Cutting a C₂₁H₁₅ anion with four hexagons into fragments: lower bounds in the Hubbard model

The neutral parent is C₂₁H₁₅, with the SMILES [CH2]C=C1C=CC2=C3C(=C(C4=CC=CC=C4)C=C2)C=CC=C13. Its 21 carbons, numbered in that order, have one π orbital each, and the 24 bonds are 1–2–…–15, 16–17, 18–19–20–21, 3–21, 6–17, 7–21, 8–18, 9–16 and 10–15. The Hamiltonian is H = −t Σ hᵢⱼ + U Σ nᵢ↑nᵢ↓, where hᵢⱼ = Σσ (c†ᵢσ cⱼσ + h.c.) hops along a bond. Here t = 1 and U = 3, so energies are in units of t.

We bound E₀, the lowest energy of this finite lattice model with 22 π electrons, using interacting pieces of at most six atoms.

Bounds are rounded outwards (lower ones down, upper ones up, after a tiny safety margin that can shift even round values), unless marked “about”. Gaps and percentages come from the printed numbers.

From above, the best determinant found, which breaks spin symmetry with |n↑ − n↓| up to 0.77, gives −11.820 and a matrix-product state of bond dimension 300 gives E₀ ≤ −14.434, with a hopping energy of −25.8. For a lower bound, put xᵢ = nᵢ − 1 and qᵢ = xᵢ²/2. Since Σxᵢ = 1, the on-site terms equal 3Σqᵢ + 1.5, and any multiple μ(Σxᵢ − 1) can be subtracted. If H is cut into pieces, E₀ is at least the sum of their lowest eigenvalues, each taken over all electron numbers N and spins S (Anderson's bound).

Start with the bonds. Each term is shared equally among those of the 24 pieces that contain it. Here μ = 2.4, which leaves a constant of 3.9. Like pieces share a row.

piece | how many | N, S | energy ≥
−h₁₂ + 3q₁ + 1.5q₂ − 2.4x₁ − 1.2x₂ | 1 | 3, 1/2 | −1.701
−h₂₃ + 1.5q₂ + q₃ − 1.2x₂ − 0.8x₃ | 9 | 2, 0 | −1.492
−h₃,₂₁ + q₃ + q₂₁ − 0.8(x₃ + x₂₁) | 6 | 2, 0 | −1.562
−h₄₅ + 1.5(q₄ + q₅) − 1.2(x₄ + x₅) | 8 | 3, 1/2 | −1.451

So E₀ ≥ 3.9 − 1.701 − 9×1.492 − 6×1.562 − 8×1.451 = −32.209. The pieces' ground states disagree: ⟨q₄⟩ is 0.181 in {3, 4} but 0.250 in {4, 5} (the symmetry-averaged trial state has 0.153). Moving a little of a term to the piece where it contributes the higher energy raises the sum.

The next table tunes the shares, then adds a free-electron piece that spans the whole graph (its minimum is −Σ|one-electron levels|), and then lets overlapping pieces trade terms Sᵢ·Sⱼ, xᵢxⱼ and longer hops that cancel in the sum. Each entry has its own tuned μ. A piece that lies inside a larger one is dropped. A linking piece is a bond that those rings miss, with its neighbours if that makes at most six.

pieces | how many | atoms in each | equal | tuned | free piece | trades | gap/hopping energy | seconds
bonds | 24 | 2 | −31.69 | −31.40 | −22.28 | −22.28 | 30% | 6.1
stars (an atom and its neighbours) | 20 | 3–4 | −19.02 | −17.48 | −17.47 | −17.28 | 11% | 6.6
connected triples | 34 | 3 | −21.32 | −20.03 | −18.78 | −18.45 | 16% | 16
hexagons with linking pieces | 6 | 5–6 | −17.21 | −16.64 | −16.42 | −16.12 | 6.5% | 29
connected sets of four | 57 | 4 | −21.40 | −17.01 | −17.01 | −16.43 | 7.7% | 100
bonds with all their neighbours | 23 | 4–6 | −19.03 | −16.71 | −16.71 | −15.87 | 5.6% | 97

For the bonds with all their neighbours, the three steps remove 50%, 0% and 18% of the equal shares' gap. Without the free piece, the tuned bonds do worse than simply dropping U, which gives about −28.75.

Here is a whole certificate on the hexagons with linking pieces, with the shares from the column “free piece” rounded. Here μ = 0.9, which leaves a constant of 2.4. A piece's slack is its mean in the trial state less its bound.

piece | copies | N, S | energy ≥ | slack
−(h₁₂ + h₂₃) − 0.5(h₃₄ + h₃,₂₁) + 3(q₁ + q₂) + 2.3q₃ + 0.5q₄ + 0.55q₂₁ − 0.9(x₁ + x₂) − 0.45x₃ − 0.15x₄ − 0.1x₂₁ | 1 | 6, 0 | −2.298 | 0.223
−0.5h₃₄ − 0.25h₃,₂₁ − h₄₅ − 0.75h₅₆ − 0.3h₆₇ − 0.2h₇,₂₁ + 0.7q₃ + 2.5q₄ + 3q₅ + 1.5q₆ + 0.9q₇ + 0.8q₂₁ − 0.45(x₃ + x₆) − 0.75x₄ − 0.9x₅ − 0.25(x₇ + x₂₁) | 1 | 7, 1/2 | −2.246 | 0.346
−0.25(h₆₇ + h₈₉) − 0.75h₆,₁₇ − 0.2h₇₈ − 0.45h₉,₁₆ − 0.95h₁₆,₁₇ + 1.5q₆ + 0.8q₇ + 0.75q₈ + 0.6q₉ + 2.65q₁₆ + 3q₁₇ − 0.4x₆ − 0.25(x₇ + x₈) − 0.35x₉ − 0.75x₁₆ − 0.9x₁₇ | 1 | 7, 1/2 | −2.077 | 0.330
−0.4h₇₈ − 0.35h₇,₂₁ − 0.75(h₈,₁₈ + h₂₀,₂₁) − (h₁₈,₁₉ + h₁₉,₂₀) + 1.3q₇ + 1.85q₈ + 3(q₁₈ + q₁₉ + q₂₀) + 1.65q₂₁ − 0.4x₇ − 0.6x₈ − 0.9(x₁₈ + x₁₉ + x₂₀) − 0.55x₂₁ | 1 | 7, 1/2 | −3.028 | 0.342
−0.5(h₈₉ + h₉,₁₆) − 0.9h₉,₁₀ − 0.35(h₁₀,₁₁ + h₁₀,₁₅) + 0.4q₈ + 2.4q₉ + 1.95q₁₀ + 0.2(q₁₁ + q₁₅) + 0.35q₁₆ − 0.05(x₈ + x₁₁ + x₁₅) − 0.55x₉ − 0.25x₁₀ − 0.15x₁₆ | 1 | 7, 1/2 | −1.949 | 0.348
−0.6(h₁₀,₁₁ + h₁₀,₁₅) − (h₁₁,₁₂ + h₁₂,₁₃ + h₁₃,₁₄ + h₁₄,₁₅) + 1.05q₁₀ + 2.8(q₁₁ + q₁₅) + 3(q₁₂ + q₁₃ + q₁₄) − 0.65x₁₀ − 0.85(x₁₁ + x₁₅) − 0.9(x₁₂ + x₁₃ + x₁₄) | 1 | 7, 1/2 | −3.883 | 0.106
−0.25(h₃,₂₁ + h₅₆ + h₆,₁₇ + h₈₉ + h₈,₁₈ + h₂₀,₂₁) − 0.45(h₆₇ + h₇,₂₁) − 0.4h₇₈ − 0.1h₉,₁₀ − 0.05(h₉,₁₆ + h₁₀,₁₁ + h₁₀,₁₅ + h₁₆,₁₇) − 0.05x₆ | 1 | free | −3.408 | 0.360

So E₀ ≥ 2.4 − 2.298 − 2.246 − 2.077 − 3.028 − 1.949 − 3.883 − 3.408 = −16.489. The slacks add up to 2.055, which is this certificate's gap, and 18% of that lies in the free piece. The best entry in the table of all the cuts gives −15.87 ≤ E₀ ≤ −14.434.